Forces and potentials from energy bounds for ¹Σg⁺, ³Σu⁺ and ¹Σu⁺ in BeH₂⁴⁺ (line, R = 0.8 bohr)

Two electrons move in the continuum around fixed nuclei: H(1), Be and H(2) lie on a line in that order, with spacing R, where R = 0.8. In atomic units Ĥ = h₁ + h₂ + 1/r₁₂, with h = −∇²/2 − 1/r_H(1) − 4/r_Be − 1/r_H(2). Energies omit the nuclear repulsion, 2·4/0.8 + 1/1.6 = 10.625. The point group is D∞h, of whose rotations about the z axis only multiples of 45° are used to sort the states. In each of the sectors ¹Σg⁺ (totally symmetric), ³Σu⁺ (transforming like z) and ¹Σu⁺, the levels are E₀ ≤ E₁ ≤ …, with each multiplet counted once. What does an enclosure of E₀ prove about the exact state?

Bounds are rounded outwards (lower ones and ρ down, upper ones up), and the factor 2λ + 2c − s is rounded up. Relative widths come from the printed numbers.

Certified lower bounds on the levels of h include −10.500 (1σg), −4.492 (1σu), −3.710 (2σg), −2.207 (3σg), −1.942 (2σu) and −1.162 (3σu). Their sums bound the levels of Ĥ, as the repulsion is positive. Bazley's projection, 1/r₁₂ ≥ (Q r₁₂ Q)⁻¹ with Q spanned by the pairs of 43 orbitals, restores part of it:

sector | some low configurations without repulsion | Bazley's E₀ ≥ | Bazley's E₁ ≥
¹Σg⁺ | (1σg)² −21.000, 1σg 2σg −14.210, 1σg 3σg −12.707 | −18.795 | −13.165
³Σu⁺ | 1σg 1σu −14.992, 1σg 2σu −12.442, 1σg 3σu −11.662 | −13.946 | −11.926
¹Σu⁺ | 1σg 1σu −14.992, 1σg 2σu −12.442, 1σg 3σu −11.662 | −13.789 | −11.895

A normalized ψ of K correlated Gaussians has λ = ⟨Ĥ⟩ and r = (Ĥ − λ)ψ. Even with half its kinetic energy, h is certified to stay above −19.1. So with T the electrons' kinetic energy and any s > 0, Ĥ + c ≥ (T + s)/2 for c = 38.2 + s/2. Given ρ ≤ E₁ and μ ≥ ⟨r|(Ĥ + c)⁻¹|r⟩, the weighted Temple inequality bounds λ − E₀ by ε = μ(ρ + c)/(ρ − λ). Where Bazley's bound on E₀ is closer, ε is the distance to that. The part χ of ψ orthogonal to the exact state lies above ρ and has ⟨χ|Ĥ − E₀|χ⟩ ≤ ε, so ‖χ‖² ≤ b = ε/(ρ − λ) and ⟨χ|T|χ⟩ ≤ τ = 2ε + (2λ + 2c − s)b. By hydrogen's inequality ⟨χ|1/r|χ⟩ ≤ ‖χ‖‖∇χ‖, its 1/r₁₂ is at most √(bτ), and its Σ1/r over both electrons twice that. For an operator A ≥ 0, √⟨A⟩ obeys the triangle inequality, so the exact mean lies between the two values (√⟨ψ|A|ψ⟩ ± √⟨χ|A|χ⟩)², once the larger is divided by 1 − b. Each step is rounded outwards, with μ covering the rounding of λ, and each ± has one more unit in its last digit for the rounding of the root before it.

¹Σg⁺ has ρ = −13.165, s = 10 and c = 43.2. Some smaller bases give:

K | λ | μ | ε | b | τ | √(T in ψ) ± √τ | exact T
16 | −18.6343 | 0.00526 | 0.0289 | 0.00529 | 0.265 | 3.724 ± 0.516 | [10.2, 18.1]
32 | −18.63627 | 0.000481 | 0.00265 | 0.000485 | 0.0243 | 3.724 ± 0.157 | [12.7, 15.1]
64 | −18.636452 | 2.68×10⁻⁵ | 0.000148 | 2.71×10⁻⁵ | 0.00136 | 3.7236 ± 0.0370 | [13.59, 14.15]

At K = 128 (21 s), λ = −18.6364613 and μ = 2.34×10⁻⁶. Rounding up, ε = 0.0000129, b = 0.0000129/5.4714613 = 2.36×10⁻⁶, τ = 2·0.0000129 + 39.13·2.36×10⁻⁶ = 0.000119 and √(bτ) = 1.68×10⁻⁵.

A | mean in ψ | its root ± √(bound in χ) | exact mean | relative width
T | 13.86488 | 3.7236 ± 0.0111 | [13.78, 13.95] | 1.2%
1/r₁₂ | 2.213204 | 1.48768 ± 0.00411 | [2.200, 2.226] | 1.2%
Σ1/r_H(1) | 2.515688 | 1.58609 ± 0.00581 | [2.497, 2.535] | 1.5%
Σ1/r_Be | 7.420793 | 2.72411 ± 0.00581 | [7.389, 7.453] | 0.86%

³Σu⁺ has ρ = −11.926, s = 10 and c = 43.2. Some smaller bases give:

K | λ | μ | ε | b | τ | √(T in ψ) ± √τ | exact T
16 | −13.927 | 0.00800 | 0.019 | 0.00950 | 0.500 | 3.274 ± 0.709 | [6.5, 16.1]
32 | −13.9309 | 0.00109 | 0.0151 | 0.00754 | 0.397 | 3.274 ± 0.632 | [6.9, 15.4]
64 | −13.93137 | 8.37×10⁻⁵ | 0.00131 | 0.000654 | 0.0344 | 3.274 ± 0.187 | [9.5, 12.0]

At K = 128 (19 s), λ = −13.931405 and μ = 8.34×10⁻⁶. Rounding up, ε = 0.000131, b = 0.000131/2.005405 = 6.54×10⁻⁵, τ = 2·0.000131 + 48.54·6.54×10⁻⁵ = 0.00344 and √(bτ) = 0.000475.

A | mean in ψ | its root ± √(bound in χ) | exact mean | relative width
T | 10.71905 | 3.2740 ± 0.0588 | [10.33, 11.11] | 7.3%
1/r₁₂ | 1.01782 | 1.0089 ± 0.0219 | [0.974, 1.063] | 8.7%
Σ1/r_H(1) | 2.59763 | 1.6117 ± 0.0310 | [2.49, 2.70] | 8.1%
Σ1/r_Be | 5.11825 | 2.2624 ± 0.0310 | [4.97, 5.27] | 5.9%

¹Σu⁺ has ρ = −11.895, s = 10 and c = 43.2. Some smaller bases give:

K | λ | μ | ε | b | τ | √(T in ψ) ± √τ | exact T
32 | −13.7428 | 0.00129 | 0.0219 | 0.0119 | 0.626 | 3.278 ± 0.793 | [6, 17]
64 | −13.74332 | 0.000103 | 0.00175 | 0.000947 | 0.0499 | 3.278 ± 0.225 | [9.3, 12.3]
128 | −13.743358 | 8.47×10⁻⁶ | 0.000144 | 7.80×10⁻⁵ | 0.00411 | 3.2784 ± 0.0643 | [10.33, 11.18]

At K = 256 (74 s), λ = −13.7433612 and μ = 1.58×10⁻⁶. Rounding up, ε = 0.0000268, b = 0.0000268/1.8483612 = 1.45×10⁻⁵, τ = 2·0.0000268 + 48.92·1.45×10⁻⁵ = 0.000763 and √(bτ) = 0.000106.

A | mean in ψ | its root ± √(bound in χ) | exact mean | relative width
T | 10.74815 | 3.2784 ± 0.0278 | [10.56, 10.94] | 3.5%
1/r₁₂ | 1.14652 | 1.0708 ± 0.0104 | [1.124, 1.170] | 4.0%
Σ1/r_H(1) | 2.54465 | 1.5952 ± 0.0147 | [2.497, 2.592] | 3.7%
Σ1/r_Be | 5.13719 | 2.2665 ± 0.0147 | [5.07, 5.21] | 2.7%

The total energy E is E₀ ∈ [λ − ε, λ] plus the centres' own 10.625. The virial theorem gives the force on a uniform stretch, −R dE/dR = E + ⟨T⟩:

state | E | E + ⟨T⟩ | dE/dR | the frame tends to
¹Σg⁺ | [−8.0115, −8.0114] | [5.7685, 5.9386] | [−7.43, −7.21] | expand
³Σu⁺ | [−3.3066, −3.3064] | [7.0234, 7.8036] | [−9.76, −8.77] | expand
¹Σu⁺ | [−3.1184, −3.1183] | [7.4416, 7.8217] | [−9.78, −9.30] | expand

The exact means are ordered (with overlapping ones in braces) as follows.
T: {³Σu⁺, ¹Σu⁺} < ¹Σg⁺
1/r₁₂: ³Σu⁺ < ¹Σu⁺ < ¹Σg⁺
Σ1/r_H(1): {³Σu⁺, ¹Σg⁺, ¹Σu⁺}
Σ1/r_Be: {³Σu⁺, ¹Σu⁺} < ¹Σg⁺